Free energy of the four-level solid-on-solid model on the bilayer honeycomb lattice

The infinite bilayer honeycomb lattice has sites A, B, C and D in each cell (x,y). The bonds are A–B, A–C, A–C(−1,0), A–C(0,−1), B–D, B–D(−1,0), B–D(0,−1), C–D and their translates, where a bare letter means cell 0. Each site has a height h = 0 to 3, with steps gᵢⱼ = |hᵢ − hⱼ|, and eᵢ is 1 at either wall (h = 0 or 3) and 0 between them. The Boltzmann weight has a factor (3/5)^gᵢⱼ for each bond and (1/2)^eᵢ for each site. Z sums these weights on a box of N sites with free boundaries. Bound p = lim (ln Z)/N, which is −βf per site.

Bounds are rounded outwards (lower ones down, upper ones up). Gaps and percentages come from the printed numbers.

Give the states 0, 1, 2, 3 independent probabilities (1/43, 14/43, 26/43, 2/43) on every site. By Gibbs–Bogoliubov, p is at least any state's entropy plus its mean log weight, here 0.8997 + 1.1769 ln(3/5) + (3/43) ln(1/2), so p ≥ 0.2501.

Order the sites by y, then x, then letter, and write the weight as a product of one factor W per site, which depends on that site and on a few earlier ones, its shield. Summing over the last site turns its W into a number R(shield), and so on backwards, so each site multiplies Z by between min R and max R. Moving a positive factor from some sites in one W to their translates in another leaves p unchanged, and can make R more even. Each site is numbered 0, and its shield 1, 2, … is the first k of its list, but always includes those before the semicolon, with which it interacts.
A: C(−1,0), C(0,−1); D(−1,0), D(0,−1), C(1,−1), D(1,−1)
B: A, D(−1,0), D(0,−1); D(1,−1), C(1,−1), D(2,−1)
C: A; B, C(1,−1), D(1,−1), C(−1,0), C(2,−1)
D: C, B; D(1,−1), C(1,−1), D(−1,0), D(2,−1)
Shield states are listed up to reflecting the heights.

With nothing moved, only the sites that interact with site 0 matter.
A: W = (3/5)^(g₀₁ + g₀₂) · (1/2)^e₀, so R(00) = 0.500 + 0.360 + 0.130 + 0.023 = 1.013, R(01) = R(10) = 0.300 + 0.600 + 0.216 + 0.039 = 1.155, R(02) = R(13) = 0.1800 + 2×0.3600 + 0.0648 = 0.9648, R(03) = 2×0.1080 + 2×0.2160 = 0.6480, R(11) = 0.180 + 1 + 0.360 + 0.065 = 1.605, R(12) = 2×0.108 + 2×0.600 = 1.416.
B: W = (3/5)^(g₀₁ + g₀₂ + g₀₃) · (1/2)^e₀. The 32 sums run from R(003) = 0.1080 + 0.1296 + 0.0778 + 0.0233 = 0.3387 to R(111) = 0.108 + 1 + 0.216 + 0.023 = 1.347.
C: W = (3/5)^g₀₁ · (1/2)^e₀, so R(0) = 1/2 + 3/5 + 9/25 + 27/250 = 196/125, R(1) = 3/10 + 1 + 3/5 + 9/50 = 52/25.
D: W = (3/5)^(g₀₁ + g₀₂) · (1/2)^e₀, so R(00) = 0.500 + 0.360 + 0.130 + 0.023 = 1.013, R(01) = R(10) = 0.300 + 0.600 + 0.216 + 0.039 = 1.155, R(02) = R(13) = 0.1800 + 2×0.3600 + 0.0648 = 0.9648, R(03) = 2×0.1080 + 2×0.2160 = 0.6480, R(11) = 0.180 + 1 + 0.360 + 0.065 = 1.605, R(12) = 2×0.108 + 2×0.600 = 1.416.
Hence, rounding outwards, 0.6480 × 0.3386 × 196/125 × 0.6480 ≤ e^(4p) ≤ 1.605 × 1.348 × 52/25 × 1.605, and −0.376 ≤ p ≤ 0.495.

At k = 1, move factors from 1 of A to 0 of C; 2 of A to 0 of C; 1 of B to 0 of A; 2 of B to 0 of D; 3 of B to 0 of D; 1 of C to 0 of A; 2 of D to 0 of B and 1 of D to 0 of C.
A: W = (3/5)^(g₀₁ + g₀₂) · (1/2)^e₀ · (3/2)^(−2e₀ + e₁ + e₂), so R(00) = 0.500 + 0.810 + 0.292 + 0.023 = 1.625, R(01) = R(10) = 0.200 + 0.900 + 0.324 + 0.026 = 1.450, R(02) = R(13) = 0.120 + 2×0.540 + 0.043 = 1.243, R(03) = 2×0.108 + 2×0.486 = 1.188, R(11) = 0.080 + 1 + 0.360 + 0.029 = 1.469, R(12) = 2×0.048 + 2×0.600 = 1.296.
B: W = (3/5)^(g₀₁ + g₀₂ + g₀₃) · (1/2)^e₀ · (3/2)^(−e₀ + e₁ + e₂ + e₃). The 32 sums run from R(013) = 0.0972 + 0.4860 + 0.2916 + 0.0583 = 0.9331 to R(000) = 1.1250 + 0.7290 + 0.1575 + 0.0113 ≈ 2.023.
C: W = (3/5)^g₀₁ · (1/2)^e₀ · (2/3)^(3e₀ − e₁), so R(0) = 0.222 + 0.900 + 0.540 + 0.048 = 1.710, R(1) = 0.089 + 1 + 0.600 + 0.053 = 1.742.
D: W = (3/5)^(g₀₁ + g₀₂) · (1/2)^e₀ · (2/3)^(2e₀ − e₁ − e₂), so R(00) = 0.500 + 0.810 + 0.292 + 0.023 = 1.625, R(01) = R(10) = 0.200 + 0.900 + 0.324 + 0.026 = 1.450, R(02) = R(13) = 0.120 + 2×0.540 + 0.043 = 1.243, R(03) = 2×0.108 + 2×0.486 = 1.188, R(11) = 0.080 + 1 + 0.360 + 0.029 = 1.469, R(12) = 2×0.048 + 2×0.600 = 1.296.
Hence, rounding outwards, 1.188 × 0.9331 × 1.710 × 1.188 ≤ e^(4p) ≤ 1.625 × 2.023 × 1.743 × 1.625, and 0.202 ≤ p ≤ 0.558.

Next, arbitrary moved factors are optimized for each side separately, the lower one by a local search. The upper bound is then the Markov entropy decomposition, which replaces the entropy per site by that of a site given its shield. Gaps are relative to Δ = p + 0.2373, the gain over uniformly random states, which is 0.561 at the midpoint of the best bounds.
k | shield states | p ≥ | p ≤ | gap/Δ | time
1 | 50 | 0.275 | 0.415 | 25% | 0.2 s
2 | 56 | 0.287 | 0.398 | 20% | 0.2 s
3 | 128 | 0.298 | 0.355 | 10% | 0.3 s
4 | 512 | 0.316 | 0.332 | 2.9% | 2 s
5 | 2,048 | 0.319 | 0.330 | 2.0% | 9 s
6 | 8,192 | 0.3214 | 0.3266 | 0.93% | 19 s

The Bethe approximation, 0.3199, lies 0.27% of Δ below the best lower bound. At k = 4, the upper bound is 0.495 with nothing moved, 0.415 with one-site factors and 0.332 with pairs, as with all factors.

The local distribution that attains the k = 6 upper bound has, uncertified, ⟨gᵢⱼ⟩ = 0.491 and ⟨eᵢ⟩ = 0.085, against 0.588 and 0.070 in the product state. With the weight (1/2)^(eᵢ) changed to w^(eᵢ), the bounds on p are these.
w | product state ≥ | k = 4 ≥ | k = 4 ≤
1/5 | 0.208 | 0.270 | 0.285
1/3 | 0.226 | 0.290 | 0.305
2/5 | 0.236 | 0.300 | 0.315
1/2 | 0.250 | 0.316 | 0.332
3/5 | 0.264 | 0.332 | 0.350
2/3 | 0.274 | 0.344 | 0.363
4/5 | 0.294 | 0.368 | 0.390